Which orbitals give the best lower bound from a few operators: 4 electrons in 4 orbitals of BeSe at 2.20 Å

BeSe, with its nuclei 2.20 Å apart along z. We keep 4 electrons in 4 localized RHF/def2-SVP orbitals, and freeze the other 34. Filled in the mean field: 1 = s(Se), 2 = π(Be–Se). Empty: 3 = sp(Be), 4 = π*(Be–Se).

Let a_p and b_p remove an up and a down electron from orbital p, and E_pq = a_p†a_q + b_p†b_q. Then H = Σ h_pq E_pq + ½ Σ (pq|rs) (E_pq E_rs − δ_qr E_ps) is defined by these rounded integrals, with h_pq = h_qp and (pq|rs) = (qp|rs) = (rs|pq). Any others are set to zero. That can drop small repulsion integrals, apart from their mean field, which we add to h. With that and the rounding, this H is only a model of the active space. Energies are in millihartree.
h11 = −1877, h22 = −1375, h33 = −723, h44 = −817, h13 = −99, h24 = 189
(11|11) = 488, (11|22) = 384, (11|33) = 181, (11|44) = 228, (22|22) = 374, (22|33) = 204, (22|44) = 251, (33|33) = 410, (33|44) = 321, (44|44) = 339
(12|12) = 70, (13|13) = 11, (14|14) = 18, (23|23) = 4, (24|24) = 46, (34|34) = 24
(11|13) = 48, (11|24) = −83, (22|13) = 28, (22|24) = −58, (33|13) = −26, (33|24) = 46, (44|13) = −8, (44|24) = 36
(12|14) = −33, (12|23) = 5, (12|34) = −6, (13|24) = −18, (14|23) = −4, (14|34) = −2, (23|34) = 6

E₀ is the lowest energy of this finite-basis H for 4 electrons with total spin 0. ⟨H⟩ is linear in the moments γ_pq = ⟨E_pq⟩ and Γ(pq|rs) = ⟨E_pq E_rs⟩ − δ_qr γ_ps, the spin-free one- and two-electron reduced density matrices (RDMs). As H is real, we can take the state to be real, with γ_pq = γ_qp and Γ(pq|rs) = Γ(rs|pq) = Γ(qp|sr). Minimizing ⟨H⟩ over all values of the moments that meet a chosen set of necessary conditions is a semidefinite program, and gives a lower bound (the variational 2-RDM method, or bootstrap).

Our operators are the excitations E_pq, the triplet excitations M_pq = √6 b_p†a_q, the singlet pairs S_pq = b_q a_p + b_p a_q, the triplet pairs T_pq = √6 a_q a_p, the hole pairs S† and T†, and c_p = √2 a_p and c†. The square roots only clear fractions. Averaging a state over all directions of its spin leaves γ and Γ unchanged, so we always do so, for trial states too. Then γ and Γ determine the averages of our operators' products. Normal ordering gives
⟨E_pq†E_rs⟩ = δ_pr γ_qs + Γ(qp|rs)
⟨M_pq†M_rs⟩ = 3δ_pr γ_qs − Γ(qp|rs) − 2Γ(qs|rp)
⟨S_pq†S_rs⟩ = Γ(pr|qs) + Γ(ps|qr)
⟨c_p†c_q⟩ = γ_pq
For holes, replace γ_pq by 2δ_pq − γ_pq.

The N-representability conditions that we impose are:
- Sum rules, two for the number of electrons and one for the total spin: Σ γ_pp = 4, Σ_r Γ(pq|rr) = 3γ_pq and Σ_r Γ(pr|rq) = 0.
- Box bounds: 0 ≤ γ_pp ≤ 2, 0 ≤ Γ(pp|qq) ≤ 4, and any other γ is within ±1 and Γ within ±2.
- ⟨A†A⟩ ≥ 0 for each single operator A above.
- The square O†O has ⟨O†O⟩ ≥ 0 for every real combination O of the operators in a chosen basis, so that their moment matrix ⟨A†B⟩ is positive semidefinite. It has a block for each type of operator, and the constant 1 counts as type E. Complete blocks give the P (S, T), Q (S†, T†) and G (E, M) conditions.

This H is small enough to diagonalize, so we do that first. To make a trial state, we take the main kets of the exact lowest state, and optimize and round their amplitudes. This trial state, which we don't normalize, gives an upper bound. In its kets, pq creates the singlet pair a_p†b_q† + a_q†b_p†, and pp creates a_p†b_p†.
ψ = 1000|11 22⟩ − 97|11 44⟩ + 53|11 24⟩ + 16|13 24⟩ − 10|22 44⟩ − 7|13 44⟩ − 7|22 33⟩ − 4|12 34⟩ − 4|13 22⟩ + 2|24 33⟩
Its energy is U ≈ −4252.093, and its correlation energy, counted from its first ket, is 6.1. The orbitals hold 2.00, 1.97, 0.00 and 0.03 electrons. By the gap we mean U minus the lower bound, and by a gain or loss a rise or fall of the lower bound. We also solve with complete blocks beforehand, and use that bound and E₀ to judge our progress and decide when to stop.

We start with an empty basis. The bound is then −6546.

A complete block is the same condition in any orbitals, but a few operators are not, and nor are the box bounds. We add up to 21 operators in these orbitals, and then start again in atom-centred orbitals that span the same space. To set that budget, we made a first run in each set of orbitals, not shown here. Each could go past 9 operators while its gap was still large, but had to stop once it had 21 or more. They added 22 and 21 respectively, and the second was cut off with its gap still large. We took the smallest number, but at least 9. At each step we look for single operators or small groups that would rule out the current minimizer, and shortlist them, mainly by cheap estimates that use ψ. We try each candidate by solving again, and keep the one that raises the bound most per operator. Those that we show or work through are picked afterwards: the winner, and a sample that favours large gains and violations. Choices are made before rounding, and ties or very near ties are broken arbitrarily. Gains, losses and computed bounds follow from the rounded gaps, so a very small gain or loss shows as zero. Moments, matrix entries, weights and other diagnostics are each rounded from unrounded values, so they can disagree in the last digits, or show as zero when small. Numbers are computed in floating point unless they are called proved. Proved bounds are rounded outwards, and the windows between them come from the printed numbers, as do percentages. By the minimizer we mean the optimal moments, taken near their analytic centre if they aren't unique.

The dual solution is a certificate: it writes ⟨H⟩ as the bound plus nonnegative terms, such as weighted squares. A term's slack is its value in ψ, so the slacks add up to the gap and show where the bound, or ψ, falls short. In a tight certificate, an operator's square can therefore have a large weight only if the operator nearly annihilates ψ. A certificate's split into squares isn't unique, so squares that we quote in different places can come from different splits.

Step 1. The gap is 2294. We try 22 candidates, and show 12.
Terms with most slack, taking at most one from each block: 218(2 + Γ(24|33)) has 436; 187(2 + Γ(24|44)) has 372.
(a) The minimizer has Γ(24|33) = −2 (0.00 in ψ; coefficient 92 in ⟨H⟩, counting every term with this moment) and Γ(13|33) = 2 (0.00 in ψ; coefficient −52 in ⟨H⟩). For A = E33, B = E24 and C = E31,
⟨A†A⟩ = γ33 + Γ(33|33) = 0
⟨A†B⟩ = Γ(24|33) = −2, ⟨B†B⟩ = γ44 + Γ(24|42) = 0
⟨A†C⟩ = γ13 + Γ(13|33) = 3, ⟨B†C⟩ = Γ(13|24) = 2, ⟨C†C⟩ = γ11 + Γ(13|31) = 2
So O = A + 0.9B − 0.8C has ⟨O†O⟩ = −10, against 1.2 in ψ.
Adding E24, E31 and E33 would constrain Γ(24|33), Γ(13|33), Γ(13|24) and γ13, whose box-bound terms have slack 436 + 221 + 70 + 30 = 757. They gain 689.
(b) The minimizer has Γ(24|33) = −2 (0.00 in ψ; coefficient 92 in ⟨H⟩), γ33 = 0, γ44 = 0, Γ(24|42) = 0 and Γ(33|33) = 0. For O = E24 + E33,
⟨O†O⟩ = [γ44 + Γ(24|42)] + [γ33 + Γ(33|33)] + 2Γ(24|33) = 0.00 + 0.00 − 4.00 = −4.00, against 0.03 in ψ.
Adding E24 and E33 would constrain Γ(24|33), whose box-bound term has slack 436. They gain 436.
(c) The minimizer has Γ(11|13) = −2 (0.00 in ψ; coefficient 96 in ⟨H⟩), γ13 = 1 (0.00 in ψ; coefficient −198 in ⟨H⟩), γ11 = 2, Γ(11|11) = 2, Γ(11|33) = 0 and Γ(13|31) = 0. For O = M11 − M13,
⟨O†O⟩ = [3γ11 − 3Γ(11|11)] + [3γ33 − 2Γ(11|33) − Γ(13|31)] − 2[3γ13 − 3Γ(11|13)] = 0.00 + 0.00 − 18.00 = −18.00, against less than 0.1 in ψ.
Adding M11 and M13 would constrain Γ(11|13) and γ13, whose box-bound terms have slack 75 + 30 = 105. They gain 132.
Gains from other candidates: E33 and E42 → 313; M11, M13 and M33 → 326; M12 and M14 → 354; M12, M14 and M34 → 566; M12, M14 and M43 → 386; M23 and M43 → 226; M24 and M44 → 376; S24 and S44 → 376; S12† and S14† → 276.
We keep E24, E31 and E33.

Step 2. The gap is 1605. We try 22 candidates.
Terms with most slack: 187(2 + Γ(24|44)) has 372; 77(2 − Γ(12|41)) has 161.
The off-diagonal moments that lower the minimizer's energy most, relative to ψ, are Γ(11|24) = 2 (0.19 in ψ; coefficient −166 in ⟨H⟩), Γ(22|24) = 2 (0.10 in ψ; coefficient −116 in ⟨H⟩) and Γ(11|13) = −2 (0.00 in ψ; coefficient 96 in ⟨H⟩).
As a check, we then solve for each operator not yet in block E, with these gains: the constant → 18; E11 → 107; E12 → 0; E13 → 173; E14 → 0; E21 → 0; E22 → 26; E23 → 0; E32 → 0; E34 → 0; E41 → 0; E42 → 133; E43 → 0; E44 → 428.
The best of these is also the best of our candidates. We keep E44, which counts the electrons in π*(Be–Se). The new certificate has E44 in the square of E33 + 0.83 E44 + 0.71 E24 − 0.19 E31, with weight 160.

In tables, O combines the new operators, and perhaps some already in the basis, so that its square has a negative average at the minimizer.

Step 3. The gap is 1177. We try 22 candidates, and show 7.
Terms with most slack: 76(2 − Γ(12|41)) has 159; 70(2 + Γ(12|12)) has 140; 66(2 − Γ(12|14)) has 132.
Off the diagonal, the energy is lowered most by Γ(11|24) = 2 (0.19 in ψ; coefficient −166 in ⟨H⟩), Γ(11|13) = −2 (0.00 in ψ; coefficient 96 in ⟨H⟩) and Γ(12|12) = −2 (0.00 in ψ; coefficient 70 in ⟨H⟩).
add | O | ⟨O†O⟩ | in ψ | gain
E13 | E13 + 0.7 E31 − 0.7 E33 | −5.1 | 1.0 | 207
M11, M24 | M11 + M24 | −12 | 0.1 | 231
M11, M42 | M11 + M42 | −12 | 5.9 | 231
M12, M14, M43 | M12 + M14 + M43 | −32 | <0.1 | 202
M12, M23, M34 | M12 − 0.9 M23 + 0.9 M34 | −28 | 0.1 | 120
S11†, S24† | S11† − 0.8 S24† | −5.1 | 0.01 | 129
S12†, S14† | S12† − S14† | −7.1 | <0.01 | 206
We keep E13, which moves an electron from sp(Be) to s(Se). Since E13 takes an electron from the nearly empty sp(Be), it nearly annihilates ψ, and its square averages to only 0.0029 there. The new certificate has E13 in the square of E13 − 0.26 E33 − 0.11 E24 − 0.09 E44 + …, with weight 170, and its cross terms with E13 supply all of the coefficient −36 of Γ(13|42) in ⟨H⟩.

Steps 4 to 15, showing only what we keep:
step | gap | add | O | ⟨O†O⟩ | in ψ | gain
4 | 970 | E11 | E13 + 0.5 E11 | −1.6 | 1.0 | 180
5 | 790 | S11†, S22†, S44† | S11† + S22† + 0.7 S44† | −17 | 1.4 | 255
6 | 535 | S24† | S11† − S24† | −7.9 | 0.01 | 132
7 | 403 | M12, M14 | M12 + M14 | −4.6 | <0.01 | 164
8 | 238.9 | S13† | S13† − S24† | −7.9 | 0.02 | 73.7
9 | 165.2 | M34, M43 | M34 − M43 | −12 | 0.1 | 107.5
10 | 57.7 | M32 | M43 − 0.6 M32 | −5.1 | 2.1 | 42.0
11 | 15.74 | M23 | M23 − 0.6 M32 | −5.0 | 2.1 | 9.35
12 | 6.39 | E42 | E13 − 0.8 E24 − 0.2 E42 + 0.1 E31 | −0.060 | 0.034 | 3.93
13 | 2.460 | M41 | M14 − M23 + 0.1 M32 − 0.1 M41 | −0.046 | 0.069 | 0.840
14 | 1.620 | S33† | S22† + 0.1 S44† + 0.05 S33† | −0.0069 | 0.010 | 0.333
15 | 1.287 | M21 | M43 + 0.8 M12 + 0.5 M21 + 0.04 M41 | −0.016 | 0.024 | 0.122

With 21 operators added, the bound is −4253.258 and the gap is 1.165.

The sum-of-squares certificate for the conditions that we chose, rounded to rational numbers and verified in exact arithmetic, proves E₀ ≥ −4253.259. These are some of its main squares:
weight | operator | slack
141 | M14 + 0.32 M12 + 0.06 M34 + 0.04 M21 + … | 0.13
90 | S22† − 0.46 S24† + 0.23 S11† + 0.08 S44† + … | 0.06
87 | E24 + 0.42 E33 + 0.16 E44 + 0.1 E42 + … | 0.02
Since M14 puts an electron into the nearly full s(Se), it nearly annihilates ψ, and its square averages to only 0.0033 there.
To see why S22† and S44† go together, note that S22†|11 44⟩ = S44†|11 22⟩. These kets have amplitudes −97 and 1000 in ψ, so they cancel in S22† + 0.097 S44†. Its square averages to 0.00043 in ψ, against 0.037 for S22† alone.
Note that E24|11 44⟩ = E42|11 22⟩. These kets have amplitudes −97 and 1000 in ψ, so they cancel in E24 + 0.097 E42. Its square averages to 0.014 in ψ, against 0.032 for E24 alone.

With the trial state, we have proved −4253.259 ≤ E₀ ≤ −4252.093, a window of 1.166, or 19% of ψ's correlation energy. Our earlier diagonalization gave E₀ ≈ −4252.102, so the lower bound is off by 1.157 and the upper by 0.009.

Now take atom-centred orbitals. In terms of the first set of orbitals χ, they are:
1 = s(Se) ≈ 0.98χ1 + 0.20χ3
2 = p(Be) ≈ 0.37χ2 + 0.93χ4
3 = p(Se) ≈ 0.93χ2 − 0.37χ4
4 = sp(Be) ≈ −0.20χ1 + 0.98χ3
The integrals are rounded afresh, so E₀ may change a little:
h11 = −1871, h22 = −765, h33 = −1428, h44 = −729, h14 = 129, h23 = −56
(11|11) = 501, (11|22) = 192, (11|33) = 424, (11|44) = 173, (22|22) = 372, (22|33) = 208, (22|44) = 337, (33|33) = 428, (33|44) = 184, (44|44) = 412
(13|13) = 86, (14|14) = 3, (23|23) = 3, (24|24) = 26, (34|34) = 3
(11|14) = −15, (11|23) = −6, (22|14) = 13, (22|23) = −4, (33|14) = −12, (44|14) = 20, (44|23) = −7
(12|13) = −7, (13|34) = −9, (24|34) = −2

As before, we first diagonalize H, solve with complete blocks, and make a trial state:
ψ = 500|11 33⟩ + 256|11 23⟩ − 110|14 33⟩ + 56|11 22⟩ − 44|14 23⟩ + 19|33 44⟩ − 8|14 22⟩ − 6|22 33⟩ + 6|23 44⟩ − 3|13 24⟩ − 2|11 44⟩ + |22 44⟩
Its energy is U ≈ −4250.295. The orbitals hold 1.92, 0.35, 1.65 and 0.08 electrons.

With the same starting basis, the bound is −5117.

Steps 1 to 6, showing only what we keep:
step | gap | add | O | ⟨O†O⟩ | in ψ | gain
1 | 867 | E13, E31 | E13 + E31 | −4.0 | 0.40 | 172
2 | 695 | E41, E44 | E44 + 0.7 E41 | −3.2 | 0.50 | 166
3 | 529 | E22 | E22 + 0.7 E41 | −2.1 | 1.2 | 106
4 | 423 | E12 | E12 − E13 | −6.0 | 0.02 | 58
5 | 365 | E43 | E13 − 0.6 E43 | −1.7 | 0.25 | 53
6 | 312 | E42 | E42 − 0.7 E43 | −3.2 | 0.13 | 45

Step 7. The gap is 266.8. We try 22 candidates, and show 10.
(a) The minimizer has Γ(24|24) = −2 (0.00 in ψ; coefficient 26 in ⟨H⟩), Γ(22|22) = 0 and Γ(44|44) = 0. For O = S22 + S44,
⟨O†O⟩ = 2Γ(22|22) + 2Γ(44|44) + 4Γ(24|24) = 0.00 + 0.00 − 8.00 = −8.00, against 0.03 in ψ.
Adding S22 and S44 would constrain Γ(24|24), whose box-bound term has slack 52. They gain 52.0.
(b) The minimizer has Γ(24|34) = 2 (0.00 in ψ; coefficient −4 in ⟨H⟩), Γ(34|34) = −2 (0.00 in ψ; coefficient 3 in ⟨H⟩), γ22 = 0.70, γ23 = 1, γ33 = 1.12, γ44 = 0.20, Γ(24|42) = 0, Γ(24|43) = −0.04 and Γ(34|43) = 0.20. For O = E34 − 0.8 E42 + 0.7 E43,
⟨O†O⟩ = [γ44 + Γ(34|43)] + 0.64[γ22 + Γ(24|42)] + 0.49[γ33 + Γ(34|43)] − 1.6Γ(24|34) + 1.4Γ(34|34) − 1.12[γ23 + Γ(24|43)] = 0.40 + 0.45 + 0.65 − 3.20 − 2.80 − 1.08 = −5.58, against 0.21 in ψ.
Adding E34 would constrain γ14, Γ(24|34) and Γ(34|34), whose box-bound terms have slack 30 + 8 + 6 = 44. It gains 29.5.
(c) The minimizer has γ14 = −1 (−0.38 in ψ; coefficient 258 in ⟨H⟩) and γ11 = 1.99. For O = c1† − 0.4 c4†,
⟨O†O⟩ = [2 − γ11] + 0.16[2 − γ44] + 0.8γ14 = 0.01 + 0.29 − 0.80 = −0.50, against 0.079 in ψ.
Adding c1† and c4† would constrain γ14, whose box-bound term has slack 30. They gain 79.2.
Gains from other candidates: E11 → 11.4; E14 → 38.3; E14 and E33 → 120.5; E23 → 19.0; E24 → 60.1; M24 and M42 → 40.8; M34 and M42 → 8.0.
We keep E14 and E33. The sum E22 + E33 counts the electrons in p(Be) and p(Se) together, and that number fluctuates much less than its parts: its variance is 0.0004 in ψ, against 0.24 for E33 alone. The new certificate has E33 in the square of E14 + 0.43 E22 + 0.24 E33 + 0.17 E44 + …, with weight 109.

Step 8. The gap is 146.3. We try 22 candidates.
Terms with most slack: 26(2 + Γ(24|24)) has 52; 106(1 − γ23) has 28.
Off the diagonal, the energy is lowered most by Γ(24|24) = −2 (0.00 in ψ; coefficient 26 in ⟨H⟩), γ14 = −0.52 (−0.38 in ψ; coefficient 258 in ⟨H⟩), γ23 = 1 (0.73 in ψ; coefficient −112 in ⟨H⟩) and Γ(23|44) = 2 (0.05 in ψ; coefficient −14 in ⟨H⟩).
As a check, we then solve for each operator not yet in block E, with these gains: the constant → 4.3; E11 → 4.3; E21 → 7.3; E23 → 23.9; E24 → 57.1; E32 → 24.7; E34 → 13.3.
The best of these is also the best of our candidates. We keep E24, which moves an electron from sp(Be) to p(Be). The new certificate has E24 in the square of E42 + 0.51 E24 − 0.15 E43 − 0.1 E13 + …, with weight 26, and its cross terms with E24 supply all of the coefficient 26 of Γ(24|24) in ⟨H⟩.

Step 9. The gap is 89.2. We try 22 candidates, and show 8.
Off the diagonal, the energy is lowered most by γ14 = −0.54 (−0.38 in ψ; coefficient 258 in ⟨H⟩), γ23 = 1 (0.73 in ψ; coefficient −112 in ⟨H⟩), Γ(23|44) = 2 (0.05 in ψ; coefficient −14 in ⟨H⟩) and Γ(13|13) = −0.22 (0.00 in ψ; coefficient 86 in ⟨H⟩).
add | O | ⟨O†O⟩ | in ψ | gain
E23 | E22 − 0.8 E23 | −3.4 | 0.35 | 22.1
E23, E32 | E22 − 0.8 E23 − 0.8 E32 | −8.8 | 0.85 | 60.5
M12, M13 | M12 − 0.9 M13 | −7.8 | 0.07 | 4.5
M22, M23, M32 | M32 + 0.7 M22 − 0.4 M23 | −10 | 0.1 | 53.3
M22, M32 | M32 + 0.9 M22 | −10 | 0.5 | 16.0
S22, S23 | S22 − 0.9 S23 | −6.8 | 0.31 | 16.0
S22, S23, S33 | S22 − 0.7 S23 + 0.4 S33 | −7.4 | 0.07 | 48.1
S23†, S33† | S33† + 0.9 S23† | −5.6 | 0.31 | 12.8
We keep E23 and E32. The operator E23 − 2.2 E22 takes an electron from the antibonding combination of p(Se) and p(Be), φ3 − 2.2φ2 (where φ_p is orbital p), which holds only 0.020 electrons. So its square averages to only 0.21 in ψ, against 2.0 for E23 alone. The new certificate has E23 in the square of E44 + 0.86 E22 − 0.35 E23 + 0.22 E41 + …, with weight 75, and its cross terms with E23 supply −46 of the coefficient −112 of γ23 in ⟨H⟩.

Steps 10 to 15, showing only what we keep:
step | gap | add | O | ⟨O†O⟩ | in ψ | gain
10 | 28.66 | 1 | E32 + 0.5 E23 − 1.1 | −0.11 | 0.11 | 6.57
11 | 22.09 | E34 | E34 + 0.7 E43 | −2.1 | 0.78 | 6.35
12 | 15.74 | S11†, S33† | S11† + S33† | −0.54 | 0.029 | 7.01
13 | 8.73 | S23† | S33† + 0.3 S23† | −0.073 | 0.0046 | 3.46
14 | 5.27 | S22† | S33† + 0.9 S23† + 0.5 S22† | −0.14 | 0.067 | 0.94
15 | 4.33 | S12†, S13† | S13† + 0.4 S12† | −0.024 | 0.0008 | 2.30

With 21 operators added, the bound is −4252.322 and the gap is 2.027.

The sum-of-squares certificate for the conditions that we chose, rounded to rational numbers and verified in exact arithmetic, proves E₀ ≥ −4252.323. These are some of its main squares:
weight | operator | slack
307 | E22 + 0.9 E44 + 0.62 E33 − 1.58 + … | 0.45
88 | S33† + 0.29 S23† + 0.25 S11† + 0.05 S22† | 0.06
25 | E33 − 0.86 E32 + 0.51 E44 − 1.09 + … | 0.10
The sum E22 + E33 counts the electrons in p(Be) and p(Se) together, and that number fluctuates much less than its parts: its variance is 0.0004 in ψ, against 0.24 for E22 alone.

With the trial state, we have proved −4252.323 ≤ E₀ ≤ −4250.295, a window of 2.028. Our earlier diagonalization gave E₀ ≈ −4250.297, so the lower bound is off by 2.026 and the upper by 0.002.

Each set of orbitals has its own trial state, and complete blocks would leave them gaps of 0.014 and 0.008. So to compare them, we give how far each gap is above that:
operators added, at most | localized orbitals | atom-centred orbitals
0 | 2294 | 867
4 | 1177 | 529
8 | 790 | 266.8
13 | 165.2 | 28.65
17 | 6.38 | 8.72
21 | 1.151 | 2.019